Raising a lower bound a few operators at a time: 8 electrons in 7 orbitals of malonaldehyde enol with its C3–C4 bond stretched to 2.20 Å

Malonaldehyde enol (C₃H₄O₂, SMILES O=C/C=C\O, with its heavy atoms numbered from the left), with its C3–C4 bond stretched from 1.34 to 2.20 Å. Bond lengths in Å: O1–C2 1.21; C2–C3 1.45; C3–H7 1.08. We keep 8 electrons in 7 localized RHF/6-31G* orbitals, and freeze the other 30. Filled in the mean field: 1 = σ(C3–H7), 2 = σ(C3–C4), 3 = π(O1–C2), 4 = π(C2–C3). Empty: 5 = σ*(C3–C4), 6 = π*(O1–C2–C3), 7 = σ*(C3–H7).

Let a_p and b_p remove an up and a down electron from orbital p, and E_pq = a_p†a_q + b_p†b_q. Then H = Σ h_pq E_pq + ½ Σ (pq|rs) (E_pq E_rs − δ_qr E_ps) is defined by these rounded integrals, with h_pq = h_qp and (pq|rs) = (qp|rs) = (rs|pq). Any others are set to zero. That can drop small repulsion integrals, apart from their mean field, which we add to h. With that and the rounding, this H is only a model of the active space. Energies are in millihartree.
h11 = −3236, h22 = −2691, h33 = −2344, h44 = −2730, h55 = −2734, h66 = −2160, h77 = −2275, h12 = −49, h15 = 12, h17 = −294, h25 = −278, h27 = −20, h34 = −46, h36 = 81, h46 = −185, h57 = −68
(11|11) = 698, (11|22) = 288, (11|33) = 217, (11|44) = 431, (11|55) = 459, (11|66) = 292, (11|77) = 643, (22|22) = 590, (22|33) = 160, (22|44) = 313, (22|55) = 451, (22|66) = 214, (22|77) = 281, (33|33) = 625, (33|44) = 254, (33|55) = 216, (33|66) = 473, (33|77) = 213, (44|44) = 462, (44|55) = 446, (44|66) = 351, (44|77) = 412, (55|55) = 580, (55|66) = 305, (55|77) = 444, (66|66) = 513, (66|77) = 285, (77|77) = 647
(12|12) = 9, (14|14) = 37, (15|15) = 40, (16|16) = 11, (17|17) = 154, (24|24) = 13, (25|25) = 110, (27|27) = 9, (34|34) = 11, (36|36) = 120, (45|45) = 22, (46|46) = 67, (47|47) = 20, (56|56) = 6, (57|57) = 29, (67|67) = 7
(11|12) = −13, (11|15) = −21, (11|17) = 20, (11|25) = 91, (11|27) = 31, (11|34) = −9, (11|36) = −30, (11|46) = 88, (11|57) = −10, (22|12) = 16, (22|15) = 31, (22|17) = 50, (22|25) = −87, (22|27) = −21, (22|34) = −8, (22|36) = −27, (22|46) = 46, (22|57) = 21, (33|12) = −5, (33|15) = −17, (33|17) = 12, (33|25) = 29, (33|34) = −4, (33|36) = 112, (33|46) = −75, (33|57) = −12, (44|12) = 6, (44|15) = −4, (44|17) = 87, (44|25) = 77, (44|36) = −48, (44|46) = 61, (44|57) = −16, (55|12) = 15, (55|15) = 16, (55|17) = 112, (55|25) = 66, (55|34) = −8, (55|36) = −38, (55|46) = 84, (55|57) = −4, (66|15) = −15, (66|17) = 43, (66|25) = 50, (66|34) = 24, (66|36) = −23, (66|46) = −62, (66|57) = −18, (77|12) = −13, (77|15) = −15, (77|17) = −16, (77|25) = 87, (77|27) = 31, (77|34) = −8, (77|36) = −28, (77|46) = 80, (77|57) = −11
(12|15) = 16, (12|17) = 17, (12|25) = 5, (12|46) = 5, (12|57) = 11, (13|14) = −4, (14|16) = 20, (14|24) = 8, (14|26) = 4, (14|45) = 6, (14|47) = 23, (14|56) = 5, (14|67) = 14, (15|17) = 9, (15|27) = 7, (15|34) = −4, (15|46) = 8, (15|57) = 28, (16|24) = 4, (16|45) = 4, (16|47) = 13, (16|67) = 8, (17|25) = 31, (17|27) = −10, (17|36) = −12, (17|46) = 31, (24|26) = 4, (24|45) = 11, (24|47) = 4, (24|56) = 6, (25|27) = 14, (25|36) = −7, (25|46) = 22, (25|57) = −9, (26|45) = 5, (27|46) = 4, (27|57) = 8, (34|36) = −29, (34|46) = −16, (36|46) = 4, (36|57) = 4, (45|47) = 4, (45|56) = 11, (47|67) = 11

E₀ is the lowest energy of this finite-basis H for 8 electrons with total spin 0. ⟨H⟩ is linear in the moments γ_pq = ⟨E_pq⟩ and Γ(pq|rs) = ⟨E_pq E_rs⟩ − δ_qr γ_ps, the spin-free one- and two-electron reduced density matrices (RDMs). As H is real, we can take the state to be real, with γ_pq = γ_qp and Γ(pq|rs) = Γ(rs|pq) = Γ(qp|sr). Minimizing ⟨H⟩ over all values of the moments that meet a chosen set of necessary conditions is a semidefinite program, and gives a lower bound (the variational 2-RDM method, or bootstrap).

Our operators are the excitations E_pq, the triplet excitations M_pq = √6 b_p†a_q, the singlet pairs S_pq = b_q a_p + b_p a_q, the triplet pairs T_pq = √6 a_q a_p, the hole pairs S† and T†, and c_p = √2 a_p and c†. The square roots only clear fractions. Averaging a state over all directions of its spin leaves γ and Γ unchanged, so we always do so, for trial states too. Then γ and Γ determine the averages of our operators' products. Normal ordering gives
⟨M_pq†M_rs⟩ = 3δ_pr γ_qs − Γ(qp|rs) − 2Γ(qs|rp)
⟨S_pq†S_rs⟩ = Γ(pr|qs) + Γ(ps|qr)
⟨T_pq†T_rs⟩ = Γ(pr|qs) − Γ(ps|qr)
For holes, add 2δ_pq w_rs + 2δ_rs w_pq − δ_ps w_rq − δ_rq w_ps to each Γ(pq|rs), where w = δ − γ.

The N-representability conditions that we impose are:
- Sum rules, two for the number of electrons and one for the total spin: Σ γ_pp = 8, Σ_r Γ(pq|rr) = 7γ_pq and Σ_r Γ(pr|rq) = −2γ_pq.
- Box bounds: 0 ≤ γ_pp ≤ 2, 0 ≤ Γ(pp|qq) ≤ 4, and any other γ is within ±1 and Γ within ±2.
- ⟨A†A⟩ ≥ 0 for each single operator A above.
- The square O†O has ⟨O†O⟩ ≥ 0 for every real combination O of the operators in a chosen basis, so that their moment matrix ⟨A†B⟩ is positive semidefinite. It has a block for each type of operator, and the constant 1 counts as type E. Complete blocks give the P (S, T), Q (S†, T†) and G (E, M) conditions.

This H is small enough to diagonalize, so we do that first. To make a trial state, we take the main kets of the exact lowest state, and optimize and round their amplitudes. This trial state, which we don't normalize, gives an upper bound. In its kets, pq creates the singlet pair a_p†b_q† + a_q†b_p†, and pp creates a_p†b_p†.
ψ = 200|11 22 33 44⟩ − 24|11 22 44 66⟩ − 19|11 33 44 55⟩ − 17|22 33 44 77⟩ − 13|11 22 33 66⟩ − 9|11 22 33 55⟩ − 5|11 22 36 44⟩ − 5|22 33 44 55⟩ + 4|11 25 33 44⟩ − 4|11 25 33 46⟩ − 3|11 33 44 57⟩ + 3|14 22 33 67⟩ − 3|17 25 33 44⟩ − 3|22 33 44 57⟩ − 2|11 22 33 46⟩ − 2|11 22 33 57⟩ − 2|11 22 33 77⟩ − 2|11 26 33 45⟩ + 2|11 33 55 66⟩ + 2|11 44 55 66⟩ + 2|14 22 33 56⟩ + 2|22 44 66 77⟩ + 2|33 44 55 77⟩ − |11 22 34 55⟩ − |11 25 33 66⟩ + |11 25 36 44⟩ + |11 33 46 55⟩ − |12 33 44 77⟩ − |15 27 33 44⟩ − |17 22 33 46⟩ + |17 22 36 44⟩ + |17 33 44 55⟩ + |22 33 66 77⟩
Its energy is U ≈ −13165.524, and its correlation energy, counted from its first ket, is 51. The orbitals hold 1.98, 1.98, 1.97, 1.98, 0.03, 0.04 and 0.02 electrons. By the gap we mean U minus the lower bound, and by a gain or loss a rise or fall of the lower bound. We also solve with complete blocks beforehand, and use that bound and E₀ to judge our progress and decide when to stop.

We start with these operators in the basis:
Complete blocks: E, S
The bound is then −13208.0.

At each step we look for single operators or small groups that would rule out the current minimizer, and shortlist them, mainly by cheap estimates that use ψ. We try each candidate by solving again, and keep the one that raises the bound most per operator. Those that we show or work through are picked afterwards: the winner, and a sample that favours large gains and violations. Choices are made before rounding, and ties or very near ties are broken arbitrarily. Gains, losses and computed bounds follow from the rounded gaps, so a very small gain or loss shows as zero. Moments, matrix entries, weights and other diagnostics are each rounded from unrounded values, so they can disagree in the last digits, or show as zero when small. Numbers are computed in floating point unless they are called proved. Proved bounds are rounded outwards, and the windows between them come from the printed numbers, as do percentages. By the minimizer we mean the optimal moments, taken near their analytic centre if they aren't unique.

The dual solution is a certificate: it writes ⟨H⟩ as the bound plus nonnegative terms, such as weighted squares. A term's slack is its value in ψ, so the slacks add up to the gap and show where the bound, or ψ, falls short. In a tight certificate, an operator's square can therefore have a large weight only if the operator nearly annihilates ψ. A certificate's split into squares isn't unique, so squares that we quote in different places can come from different splits. If a square averages to −v at the minimizer, forcing it up to zero should raise the bound by about kv²/2, where k is its stiffness. A new operator often gains more than that, since it allows other squares too. One extra solve gives the stiffness of every square: 1/k = gᵀ(∇²Φ)⁻¹g, where g is the gradient of that average with respect to the independent moments, and Φ = −μ Σ log det is the interior-point solver's barrier, summed over the blocks and scalar inequalities, at the central path's point with μ = gap/200.

Step 1. The gap is 42.5. We try 12 candidates, and show 7.
Terms with most slack, taking at most one from each block: the square of E33 − 0.87 E25 + 0.64 E22 − 3.09 + … with weight 151 has 8; the square of S77 + 0.8 S55 + 0.73 S66 − 0.26 S36 + … with weight 40 has 4.4.
(a) The minimizer has Γ(22|22) = 1.89 (1.98 in ψ) and Γ(25|25) = −0.34 (−0.19 in ψ; coefficient 110 in ⟨H⟩). For A = S22† and B = S55†,
⟨A†A⟩ = 4 − 4γ22 + 2Γ(22|22) = 0
⟨A†B⟩ = 2Γ(25|25) = −0.69, ⟨B†B⟩ = 4 − 4γ55 + 2Γ(55|55) = 3.77
So O = A + 0.2B has ⟨O†O⟩ = −0.13, against 0.046 in ψ.
Adding S22† and S55† would give the enlarged matrix the lowest eigenvalue −0.12, whose eigenvector's square has stiffness 740, which suggests a gain of 5.3. They gain 4.1.
(b) The minimizer has Γ(22|22) = 1.89 (1.98 in ψ) and Γ(22|25) = 0.08 (0.04 in ψ; coefficient −174 in ⟨H⟩). For A = S22† and B = S25†,
⟨A†A⟩ = 4 − 4γ22 + 2Γ(22|22) = 0
⟨A†B⟩ = −2γ25 + 2Γ(22|25) = 0.045, ⟨B†B⟩ = 2 − γ22 − γ55 + Γ(22|55) + Γ(25|52) = 0.06
So O = A − 0.5B has ⟨O†O⟩ = −0.030, against 0.031 in ψ.
Adding S22† and S25† would give eigenvalue −0.025 and stiffness 2300, so we expect 0.7. They gain 1.3.
Gains from other candidates: M17 and M71 → 2.5; M25 and M52 → 1.4; S22†, S33† and S55† → 4.2; S22†, S44† and S55† → 4.2; T36† and T46† → 2.1.
We keep S22† and S55†. To see why S22† and S55† go together, note that S22†|11 33 44 55⟩ = S55†|11 22 33 44⟩. These kets have amplitudes −19 and 200 in ψ, so they cancel in S22† + 0.095 S55†. Its square averages to 0.0022 in ψ, against 0.038 for S22† alone. The new certificate has S55† in the square of S22† + 0.14 S55†, with weight 42, and its cross terms with S55† supply 24 of the coefficient 110 of Γ(25|25) in ⟨H⟩.

Step 2. The gap is 38.4. We try 19 candidates, and show 10.
The off-diagonal moments that lower the minimizer's energy most, relative to ψ, are Γ(11|46) = −0.16 (−0.04 in ψ; coefficient 176 in ⟨H⟩), Γ(17|17) = −0.26 (−0.17 in ψ; coefficient 154 in ⟨H⟩), Γ(36|36) = −0.35 (−0.23 in ψ; coefficient 120 in ⟨H⟩) and Γ(22|46) = −0.15 (−0.04 in ψ; coefficient 92 in ⟨H⟩).
The minimizer has Γ(22|22) = 1.941 (1.976 in ψ) and Γ(25|25) = −0.27 (−0.19 in ψ; coefficient 110 in ⟨H⟩). For A = S22†, B = S34† and C = S55†,
⟨A†A⟩ = 4 − 4γ22 + 2Γ(22|22) = 0.078
⟨A†B⟩ = 2Γ(23|24) = 0.039, ⟨B†B⟩ = 2 − γ33 − γ44 + Γ(33|44) + Γ(34|43) = 0.09
⟨A†C⟩ = 2Γ(25|25) = −0.541, ⟨B†C⟩ = 2Γ(35|45) = 0.02, ⟨C†C⟩ = 4 − 4γ55 + 2Γ(55|55) = 3.77
So O = A − 0.4B + 0.14C has ⟨O†O⟩ = −0.019, against 0.0095 in ψ.
Adding S34† would give eigenvalue −0.016 and stiffness 110, so we expect less than 0.1. It gains 0.1.
Other candidates:
add | lowest eigenvector of the enlarged matrix | eigenvalue −v | eigenvector's square in ψ | k | kv²/2 | gain
M17, M71 | M17 − 0.1 M71 | −0.060 | 0.018 | 930 | 1.7 | 2.6
S11† | 0.8 S11† + 0.6 S22† + 0.2 S55† | −0.050 | 0.058 | 120 | 0.2 | 0.3
S11†, S77† | 0.9 S11† + 0.3 S22† + 0.1 S55† + 0.1 S77† | −0.10 | 0.044 | 180 | 0.9 | 2.8
S17† | S22† + 0.3 S17† + 0.1 S55† | −0.0028 | 0.011 | 2200 | <0.1 | 0.1
S25† | 0.8 S22† − 0.6 S25† + 0.09 S55† | −0.043 | 0.0050 | 1900 | 1.8 | 2.8
S27† | 0.9 S22† − 0.5 S27† + 0.1 S55† | −0.014 | 0.012 | 830 | 0.1 | 0.3
S33† | 0.8 S22† + 0.6 S33† + 0.1 S55† | −0.034 | 0.024 | 57 | <0.1 | 0.1
S44† | 0.9 S22† + 0.4 S44† + 0.2 S55† | −0.029 | 0.017 | 43 | <0.1 | 0.1
T36†, T46† | 0.8 T36† + 0.6 T46† | −0.080 | 0.0051 | 400 | 1.3 | 2.2
We keep S25†, which puts a singlet pair into σ(C3–C4) and σ*(C3–C4). Since S25† puts an electron into the nearly full σ(C3–C4), it nearly annihilates ψ, and its square averages to only 0.0052 there. The new certificate has S25† in the square of S22† − 0.66 S25† + 0.11 S55†, with weight 86.

Step 3. The gap is 35.6. We try 17 candidates, and show 9.
(a) The minimizer has Γ(15|15) = −0.22 (−0.05 in ψ; coefficient 40 in ⟨H⟩), Γ(11|11) = 1.950 (1.979 in ψ), Γ(17|17) = −0.26 (−0.17 in ψ; coefficient 154 in ⟨H⟩), γ11 = 1.971, γ55 = 0.08, γ77 = 0.04, Γ(55|55) = 0.07, Γ(57|57) = 0.03 and Γ(77|77) = 0.04. For O = S11† + 0.1 S55† + 0.1 S77†,
⟨O†O⟩ = [4 − 4γ11 + 2Γ(11|11)] + 0.01[4 − 4γ55 + 2Γ(55|55)] + 0.01[4 − 4γ77 + 2Γ(77|77)] + 0.4Γ(15|15) + 0.4Γ(17|17) + 0.04Γ(57|57) = 0.016 + 0.038 + 0.039 − 0.088 − 0.104 + 0.001 = −0.098, against 0.026 in ψ.
Adding S11† and S77† would give eigenvalue −0.11 and stiffness 270, so we expect 1.6. They gain 3.2, and separately they gain 0.3 and 0.0.
(b) The minimizer has γ66 = 0.10 (0.04 in ψ) and γ34 = 0.04 (0.00 in ψ; coefficient −92 in ⟨H⟩). For A = T36† and B = T46†,
⟨A†A⟩ = 6 − 3γ33 − 3γ66 + Γ(33|66) − Γ(36|63) = 0
⟨A†B⟩ = −3γ34 + Γ(34|66) − Γ(36|64) = −0.09, ⟨B†B⟩ = 6 − 3γ44 − 3γ66 + Γ(44|66) − Γ(46|64) = 0.04
So O = A + 0.8B has ⟨O†O⟩ = −0.12, against 0.008 in ψ.
Adding T36† and T46† would give eigenvalue −0.076 and stiffness 450, so we expect 1.3. They gain 2.2.
Gains from other candidates: M17, M64 and M71 → 3.7; M17 and M71 → 2.5; S11† → 0.3; S27† → 0.5; S33† → 0.0; S44† → 0.1; S57† → 0.8.
We keep S11† and S77†. Note that S11†|22 33 44 77⟩ = S77†|11 22 33 44⟩. These kets have amplitudes −17 and 200 in ψ, so they cancel in S11† + 0.085 S77†. Its square averages to 0.0043 in ψ, against 0.033 for S11† alone. The new certificate has S77† in the square of S11† + 0.12 S77† + 0.05 S55† + 0.05 S22† + …, with weight 122, and its cross terms with S77† supply 59 of the coefficient 154 of Γ(17|17) in ⟨H⟩.

Step 4. The gap is 32.4. We try 17 candidates, and show 9.
(a) The minimizer has Γ(22|25) = 0.08 (0.04 in ψ; coefficient −174 in ⟨H⟩) and Γ(22|27) = 0.023 (0.000 in ψ; coefficient −42 in ⟨H⟩). For A = S27†, B = S25† and C = S22†,
⟨A†A⟩ = 2 − γ22 − γ77 + Γ(22|77) + Γ(27|72) = 0.013
⟨A†B⟩ = −γ57 + Γ(22|57) + Γ(25|72) = −0.016, ⟨B†B⟩ = 2 − γ22 − γ55 + Γ(22|55) + Γ(25|52) = 0.031
⟨A†C⟩ = −2γ27 + 2Γ(22|27) = 0.022, ⟨B†C⟩ = −2γ25 + 2Γ(22|25) = 0.034, ⟨C†C⟩ = 4 − 4γ22 + 2Γ(22|22) = 0.074
So O = A + 0.8B − 0.6C has ⟨O†O⟩ = −0.025, against 0.023 in ψ.
Adding S27† would give eigenvalue −0.021 and stiffness 1000, so we expect 0.2. It gains 0.5.
(b) The minimizer has Γ(22|25) = 0.08 (0.04 in ψ; coefficient −174 in ⟨H⟩) and Γ(25|27) = −0.09 (−0.03 in ψ; coefficient 28 in ⟨H⟩). For A = S22†, B = S25†, C = S55† and D = S57†,
⟨A†A⟩ = 4 − 4γ22 + 2Γ(22|22) = 0.074
⟨A†B⟩ = −2γ25 + 2Γ(22|25) = 0.034, ⟨B†B⟩ = 2 − γ22 − γ55 + Γ(22|55) + Γ(25|52) = 0.03
⟨A†C⟩ = 2Γ(25|25) = −0.496, ⟨B†C⟩ = −2γ25 + 2Γ(25|55) = −0.15, ⟨C†C⟩ = 4 − 4γ55 + 2Γ(55|55) = 3.80
⟨A†D⟩ = 2Γ(25|27) = −0.185, ⟨B†D⟩ = −γ27 + Γ(25|57) + Γ(27|55) = −0.02, ⟨C†D⟩ = −2γ57 + 2Γ(55|57) = −0.02, ⟨D†D⟩ = 2 − γ55 − γ77 + Γ(55|77) + Γ(57|75) = 1.92
So O = A − 0.3B + 0.1C + 0.1D has ⟨O†O⟩ = −0.013, against 0.010 in ψ.
Adding S57† would give eigenvalue −0.023 and stiffness 1900, so we expect 0.5. It gains 1.4.
Gains from other candidates: M36, M43 and M63 → 1.1; S17† → 0.1; S33† → 0.0; S33† and S66† → 2.3; S36† → 0.0; S44† → 0.4; T36† and T46† → 2.2.
We keep S57†, which puts a singlet pair into σ*(C3–C4) and σ*(C3–H7).

Step 5. The gap is 31.0. We try 15 candidates, and show 4.
Slack in each block or other part of the certificate, leaving out any that rounds to zero: single operators 1.8, E 21.0, S 7.1, S† 1.1.
Gains from some candidates: S33†, S44† and S66† → 3.3; S33†, S46† and S66† → 3.3; S33† and S66† → 2.4; T36† and T46† → 2.2.
A larger group can help where its members can't. So when progress is slow, we may also add many of a block's operators at once, and repeatedly drop those that the certificate needs least. Of the groups along the way that are small enough for one step (never over 14) and keep over 15% of the gain that the pruning starts with, we take the one that gains most per operator. Blocks that are hardly violated or lack fewer than four operators are left out. A dash means that the operators added gain too little to be worth pruning, or that pruning left no such group.
block | lowest eigenvalue if complete | missing operators | gain from all | group left by pruning | its gain | per operator
M | −0.21 | 49 | 11.4 | M11, M17, M22, M25, M34, M36, M46, M55, M63, M64, M66, M71, M75, M77 | 8.2 | 0.59
S† | −0.16 | 22 | 14.1 | S33†, S36†, S66† | 5.4 | 1.8
T | −0.025 | 21 | 1.2 | – | – | –
T† | −0.092 | 21 | 5.4 | T36†, T46† | 2.2 | 1.1
We keep S33†, S36† and S66†.

Step 6. The gap is 25.60. We try 13 candidates, and show 8.
Terms with most slack: the square of E33 − 0.84 E17 − 0.82 E46 − 2.4 + … with weight 124 has 5; the square of S66 + 0.54 S55 + 0.53 S77 − 0.28 S27 + … with weight 42 has 2.0.
(a) The minimizer has Γ(15|22) = −0.07 (0.00 in ψ; coefficient 62 in ⟨H⟩). For A = S12†, B = S25† and C = S57†,
⟨A†A⟩ = 2 − γ11 − γ22 + Γ(11|22) + Γ(12|21) = 0.014
⟨A†B⟩ = −γ15 + Γ(12|25) + Γ(15|22) = −0.020, ⟨B†B⟩ = 2 − γ22 − γ55 + Γ(22|55) + Γ(25|52) = 0.028
⟨A†C⟩ = Γ(15|27) + Γ(17|25) = −0.160, ⟨B†C⟩ = −γ27 + Γ(25|57) + Γ(27|55) = −0.02, ⟨C†C⟩ = 2 − γ55 − γ77 + Γ(55|77) + Γ(57|75) = 1.92
So O = A + 0.6B + 0.1C has ⟨O†O⟩ = −0.015, against 0.015 in ψ.
Adding S12† would give eigenvalue −0.017 and stiffness 620, so we expect 0.09. It gains 0.11.
(b) The minimizer has Γ(44|44) = 1.91 (1.98 in ψ) and Γ(45|45) = −0.18 (−0.09 in ψ; coefficient 22 in ⟨H⟩). For A = S44†, B = S22†, C = S55† and D = S66†,
⟨A†A⟩ = 4 − 4γ44 + 2Γ(44|44) = 0.062
⟨A†B⟩ = 2Γ(24|24) = −0.020, ⟨B†B⟩ = 4 − 4γ22 + 2Γ(22|22) = 0.07
⟨A†C⟩ = 2Γ(45|45) = −0.36, ⟨B†C⟩ = 2Γ(25|25) = −0.47, ⟨C†C⟩ = 4 − 4γ55 + 2Γ(55|55) = 3.81
⟨A†D⟩ = 2Γ(46|46) = −0.47, ⟨B†D⟩ = 2Γ(26|26) = 0.02, ⟨C†D⟩ = 2Γ(56|56) = 0.04, ⟨D†D⟩ = 4 − 4γ66 + 2Γ(66|66) = 3.86
So O = A + 0.7B + 0.2C + 0.1D has ⟨O†O⟩ = −0.11, against 0.041 in ψ.
Adding S44† would give eigenvalue −0.12 and stiffness 66, so we expect 0.48. It gains 1.41.
Gains from other candidates: M33, M34 and M43 → 0.92; M33 and M43 → 0.85; S15† → 0.13; S34† → 0.93; T15 and T17 → 0.87; T36† and T46† → 2.03.
We keep S44†, which puts a singlet pair into π(C2–C3). Since S44† puts an electron into the nearly full π(C2–C3), it nearly annihilates ψ, and its square averages to only 0.026 there. The new certificate has S44† in the square of S36† − 0.95 S44† − 0.91 S11† − 0.28 S22† + …, with weight 11, and its cross terms with S44† supply 12 of the coefficient 13 of Γ(24|24) in ⟨H⟩.

Step 7. The gap is 24.19. We try 13 candidates, and show 10.
(a) The minimizer has Γ(34|63) = 0.07 (0.02 in ψ; coefficient −58 in ⟨H⟩) and γ46 = −0.06 (−0.02 in ψ; coefficient −370 in ⟨H⟩). For A = S36†, B = S34† and C = S33†,
⟨A†A⟩ = 2 − γ33 − γ66 + Γ(33|66) + Γ(36|63) = 0.006
⟨A†B⟩ = −γ46 + Γ(33|46) + Γ(34|63) = 0.024, ⟨B†B⟩ = 2 − γ33 − γ44 + Γ(33|44) + Γ(34|43) = 0.043
⟨A†C⟩ = −2γ36 + 2Γ(33|36) = −0.019, ⟨B†C⟩ = −2γ34 + 2Γ(33|34) = 0.033, ⟨C†C⟩ = 4 − 4γ33 + 2Γ(33|33) = 0.09
So O = A − 0.6B + 0.4C has ⟨O†O⟩ = −0.024, against 0.0026 in ψ.
Adding S34† would give eigenvalue −0.027 and stiffness 500, so we expect 0.18. It gains 0.97.
(b) The minimizer has Γ(33|34) = 0.034 (0.000 in ψ; coefficient −8 in ⟨H⟩), γ33 = 1.952 (1.971 in ψ), γ34 = 0.017, γ44 = 1.94, Γ(33|33) = 1.946, Γ(33|44) = 3.840, Γ(34|34) = 0.030 and Γ(34|43) = −1.90. For O = M33 + 0.9 M43 + 0.8 M34,
⟨O†O⟩ = [3γ33 − 3Γ(33|33)] + 0.81[3γ33 − 2Γ(33|44) − Γ(34|43)] + 0.64[3γ44 − 2Γ(33|44) − Γ(34|43)] − 5.4Γ(33|34) + 1.6[3γ34 − 3Γ(33|34)] − 4.32Γ(34|34) = 0.02 + 0.06 + 0.03 − 0.18 − 0.08 − 0.13 = −0.28, against 0.031 in ψ.
Adding M33, M34 and M43 would give eigenvalue −0.11 and stiffness 76, so we expect 0.46. They gain 0.65.
(c) The minimizer has γ66 = 0.068 (0.041 in ψ) and γ34 = 0.017 (0.000 in ψ; coefficient −92 in ⟨H⟩). For A = S36† and B = S46†,
⟨A†A⟩ = 2 − γ33 − γ66 + Γ(33|66) + Γ(36|63) = 0.006
⟨A†B⟩ = −γ34 + Γ(34|66) + Γ(36|64) = −0.034, ⟨B†B⟩ = 2 − γ44 − γ66 + Γ(44|66) + Γ(46|64) = 0.023
So O = A + 0.8B has ⟨O†O⟩ = −0.034, against 0.0072 in ψ.
Adding S46† would give eigenvalue −0.037 and stiffness 640, so we expect 0.44. It gains 0.85.
Gains from other candidates: M11 and M77 → 1.53; M75 and M77 → 0.83; S12† → 0.34; S27† → 0.46; T15 and T17 → 0.84; T15, T17 and T27 → 1.03; T36† and T46† → 1.76.
We keep S34†, which puts a singlet pair into π(O1–C2) and π(C2–C3).

Step 8. The gap is 23.22. We try 12 candidates, and show 7.
Slack by part: single operators 1.6, E 15.5, S 4.6, S† 1.5.
(a) The minimizer has γ66 = 0.063 (0.041 in ψ) and γ34 = 0.020 (0.000 in ψ; coefficient −92 in ⟨H⟩). For A = T36† and B = T46†,
⟨A†A⟩ = 6 − 3γ33 − 3γ66 + Γ(33|66) − Γ(36|63) = 0
⟨A†B⟩ = −3γ34 + Γ(34|66) − Γ(36|64) = −0.060, ⟨B†B⟩ = 6 − 3γ44 − 3γ66 + Γ(44|66) − Γ(46|64) = 0.02
So O = A + 0.8B has ⟨O†O⟩ = −0.083, against 0.0083 in ψ.
Adding T36† and T46† would give eigenvalue −0.050 and stiffness 590, so we expect 0.74. They gain 1.56.
(b) The minimizer has Γ(33|33) = 1.947 (1.969 in ψ) and Γ(36|36) = −0.28 (−0.23 in ψ; coefficient 120 in ⟨H⟩). For A = S33†, B = S46† and C = S66†,
⟨A†A⟩ = 4 − 4γ33 + 2Γ(33|33) = 0.083
⟨A†B⟩ = 2Γ(34|36) = 0.007, ⟨B†B⟩ = 2 − γ44 − γ66 + Γ(44|66) + Γ(46|64) = 0.007
⟨A†C⟩ = 2Γ(36|36) = −0.56, ⟨B†C⟩ = −2γ46 + 2Γ(46|66) = 0.13, ⟨C†C⟩ = 4 − 4γ66 + 2Γ(66|66) = 3.87
So O = A − B + 0.2C has ⟨O†O⟩ = −0.045, against 0.027 in ψ.
Adding S46† would give eigenvalue −0.035 and stiffness 810, so we expect 0.50. It gains 1.21.
Gains from other candidates: M25, M52 and M64 → 1.21; S12† → 0.46; S15† → 0.12; S17† → 0.15; T15 and T17 → 0.84.
We keep S46†, which puts a singlet pair into π(C2–C3) and π*(O1–C2–C3).

Step 9. The gap is 22.01. We try 12 candidates, and show 8.
(a) The minimizer has γ66 = 0.060 (0.041 in ψ) and γ34 = 0.017 (0.000 in ψ; coefficient −92 in ⟨H⟩). For A = T36† and B = T46†,
⟨A†A⟩ = 6 − 3γ33 − 3γ66 + Γ(33|66) − Γ(36|63) = 0
⟨A†B⟩ = −3γ34 + Γ(34|66) − Γ(36|64) = −0.043, ⟨B†B⟩ = 6 − 3γ44 − 3γ66 + Γ(44|66) − Γ(46|64) = 0.01
So O = A + 0.9B has ⟨O†O⟩ = −0.069, against 0.011 in ψ.
Adding T36† and T46† would give eigenvalue −0.039 and stiffness 540, so we expect 0.41. They gain 1.09.
(b) The minimizer has Γ(77|77) = 0.030 (0.015 in ψ), Γ(17|71) = 0.008 (0.000 in ψ; coefficient 154 in ⟨H⟩), γ11 = 1.970 (1.981 in ψ), γ77 = 0.030, Γ(11|11) = 1.970 and Γ(11|77) = 0.008. For O = M11 + M77,
⟨O†O⟩ = [3γ11 − 3Γ(11|11)] + [3γ77 − 3Γ(77|77)] − 2[Γ(11|77) + 2Γ(17|71)] = 0.000 + 0.000 − 0.048 = −0.048, against 0.010 in ψ.
Adding M11 and M77 would give eigenvalue −0.025 and stiffness 1700, so we expect 0.53. They gain 1.64.
(c) The minimizer has Γ(15|22) = −0.07 (0.00 in ψ; coefficient 62 in ⟨H⟩). For A = S12†, B = S25† and C = S57†,
⟨A†A⟩ = 2 − γ11 − γ22 + Γ(11|22) + Γ(12|21) = 0.009
⟨A†B⟩ = −γ15 + Γ(12|25) + Γ(15|22) = −0.020, ⟨B†B⟩ = 2 − γ22 − γ55 + Γ(22|55) + Γ(25|52) = 0.030
⟨A†C⟩ = Γ(15|27) + Γ(17|25) = −0.15, ⟨B†C⟩ = −γ27 + Γ(25|57) + Γ(27|55) = −0.02, ⟨C†C⟩ = 2 − γ55 − γ77 + Γ(55|77) + Γ(57|75) = 1.92
So O = A + 0.5B + 0.1C has ⟨O†O⟩ = −0.016, against 0.014 in ψ.
Adding S12† would give eigenvalue −0.033 and stiffness 350, so we expect 0.19. It gains 0.45.
Gains from other candidates: M25, M52 and M64 → 1.17; S15† → 0.17; S27† → 0.41; T15 and T17 → 0.88; T15, T17 and T27 → 1.04.
We keep M11 and M77. The new certificate has M77 in the square of M11 + 0.72 M77, with weight 68.

Step 10. The gap is 20.37. We try 29 candidates, and show 9.
(a) The minimizer has Γ(22|55) = 0.085 (0.02 in ψ), γ22 = 1.97, γ55 = 0.067, Γ(25|25) = −0.227 and Γ(25|52) = −0.021. For O = M25 − 0.1 M52,
⟨O†O⟩ = [3γ55 − 2Γ(22|55) − Γ(25|52)] + 0.01[3γ22 − 2Γ(22|55) − Γ(25|52)] + 0.6Γ(25|25) = 0.052 + 0.058 − 0.136 = −0.026, against 0.0029 in ψ.
Adding M25 and M52 would give eigenvalue −0.030 and stiffness 780, so we expect 0.35. They gain 0.58, and separately they gain 0.00 and 0.00.
(b) The minimizer has Γ(15|22) = −0.06 (0.00 in ψ; coefficient 62 in ⟨H⟩) and Γ(15|27) = −0.10 (0.01 in ψ; coefficient 14 in ⟨H⟩). For A = S12†, B = S25†, C = S44† and D = S57†,
⟨A†A⟩ = 2 − γ11 − γ22 + Γ(11|22) + Γ(12|21) = 0.014
⟨A†B⟩ = −γ15 + Γ(12|25) + Γ(15|22) = −0.017, ⟨B†B⟩ = 2 − γ22 − γ55 + Γ(22|55) + Γ(25|52) = 0.03
⟨A†C⟩ = 2Γ(14|24) = −0.012, ⟨B†C⟩ = 2Γ(24|54) = −0.001, ⟨C†C⟩ = 4 − 4γ44 + 2Γ(44|44) = 0.08
⟨A†D⟩ = Γ(15|27) + Γ(17|25) = −0.179, ⟨B†D⟩ = −γ27 + Γ(25|57) + Γ(27|55) = −0.02, ⟨C†D⟩ = 2Γ(45|47) = −0.13, ⟨D†D⟩ = 2 − γ55 − γ77 + Γ(55|77) + Γ(57|75) = 1.93
So O = A + 0.4B + 0.3C + 0.1D has ⟨O†O⟩ = −0.021, against 0.015 in ψ.
Adding S12† would give eigenvalue −0.035 and stiffness 290, so we expect 0.18. It gains 0.44.
(c) The minimizer has γ57 = 0.023 (0.007 in ψ; coefficient −136 in ⟨H⟩) and Γ(77|77) = 0.026 (0.015 in ψ). For A = M77 and B = M75,
⟨A†A⟩ = 3γ77 − 3Γ(77|77) = 0.015
⟨A†B⟩ = 3γ57 − 3Γ(57|77) = 0.064, ⟨B†B⟩ = 3γ55 − 2Γ(55|77) − Γ(57|75) = 0.13
So O = A − 0.4B has ⟨O†O⟩ = −0.015, against 0.010 in ψ.
Adding M75 would give eigenvalue −0.016 and stiffness 1900, so we expect 0.24. It gains 0.79.
Gains from other candidates: M33 → 0.25; S15† → 0.08; S17† → 0.13; S27† → 0.46; T15†, T25† and T27† → 1.02; T36† and T46† → 1.00.
We keep M75, which moves an electron from σ*(C3–C4) to σ*(C3–H7) and flips its spin. The new certificate has M75 in the square of M11 + 0.94 M77 − 0.25 M75, with weight 62, and its cross terms with M75 supply −88 of the coefficient −136 of γ57 in ⟨H⟩.

Step 11. The gap is 19.58. We try 29 candidates, and show 5.
Gains from some candidates: M25, M52 and M71 → 1.25; M57 → 0.06; M66 → 0.18; S27† → 0.61; T36† and T46† → 0.95.
We again try pruning whole blocks.
block | lowest eigenvalue if complete | missing operators | gain from all | group left by pruning | its gain | per operator
M | −0.23 | 46 | 9.00 | M17, M22, M25, M44, M46, M52, M55, M64, M71 | 5.62 | 0.62
S† | −0.043 | 16 | 4.62 | S12†, S14†, S15†, S24†, S27†, S56†, S67† | 2.30 | 0.33
T | −0.0078 | 21 | 0.18 | – | – | –
T† | −0.059 | 21 | 3.72 | T36†, T46† | 0.95 | 0.48
We keep M17, M22, M25, M44, M46, M52, M55, M64 and M71.

With 24 operators added, the bound is −13179.48 and the gap is 13.96. We stop here to keep the program small.

To judge what completing one block would gain, we can add up kv²/2 over the negative eigenvectors that it would have at the last minimizer:
block | lowest eigenvalue | Σ kv²/2 | gain
M | −0.11 | 2.0 | 3.38
S† | −0.040 | 1.0 | 3.04
T | −0.0029 | 0.02 | 0.04
T† | −0.059 | 2.1 | 3.35
Completing every block, which gives all of P, Q and G, would leave a gap of 7.75. Adding the T1 and T2 conditions as well, ⟨O†O + OO†⟩ ≥ 0 for every cubic O, would leave 1.197.

To see which of the first 10 choices still matter, we take each out of the final basis in turn:
operators | gain when added | loss if removed now
S22†, S55† | 4.1 | 8.17
S25† | 2.8 | 0.53
S11†, S77† | 3.2 | 2.59
S57† | 1.4 | 1.54
S33†, S36†, S66† | 5.4 | 9.61
S44† | 1.41 | 2.97
S34† | 0.97 | 0.88
S46† | 1.21 | 1.53
M11, M77 | 1.64 | 2.73
M75 | 0.79 | 0.55

The sum-of-squares certificate for the conditions that we chose, rounded to rational numbers and verified in exact arithmetic, proves E₀ ≥ −13179.49. These are some of its main squares:
weight | operator | slack
348 | E17 − 0.16 E33 + 0.12 E46 + 0.55 + … | 1.0
214 | E25 − 0.18 E22 − 0.13 E33 + 0.4 + … | 0.5
164 | E77 + 0.99 E11 + 0.31 E57 − 1.66 + … | 0.7
107 | S33† − 0.2 S46† + 0.16 S66† + 0.16 S44† + … | 0.4
98 | S22† − 0.38 S25† + 0.1 S55† + 0.05 S57† + … | 0.2
76 | S66 − 0.18 S46 + 0.14 S33 + 0.08 S44 + … | 0.6
The sum E11 + E77 counts the electrons in σ(C3–H7) and σ*(C3–H7) together, and that number fluctuates much less than its parts: its variance is 0.0043 in ψ, against 0.032 for E77 alone.

With the trial state, we have proved −13179.49 ≤ E₀ ≤ −13165.52, a window of 13.97, or 27% of ψ's correlation energy. Our earlier diagonalization gave E₀ ≈ −13166.65, so the lower bound is off by 12.84 and the upper by 1.13.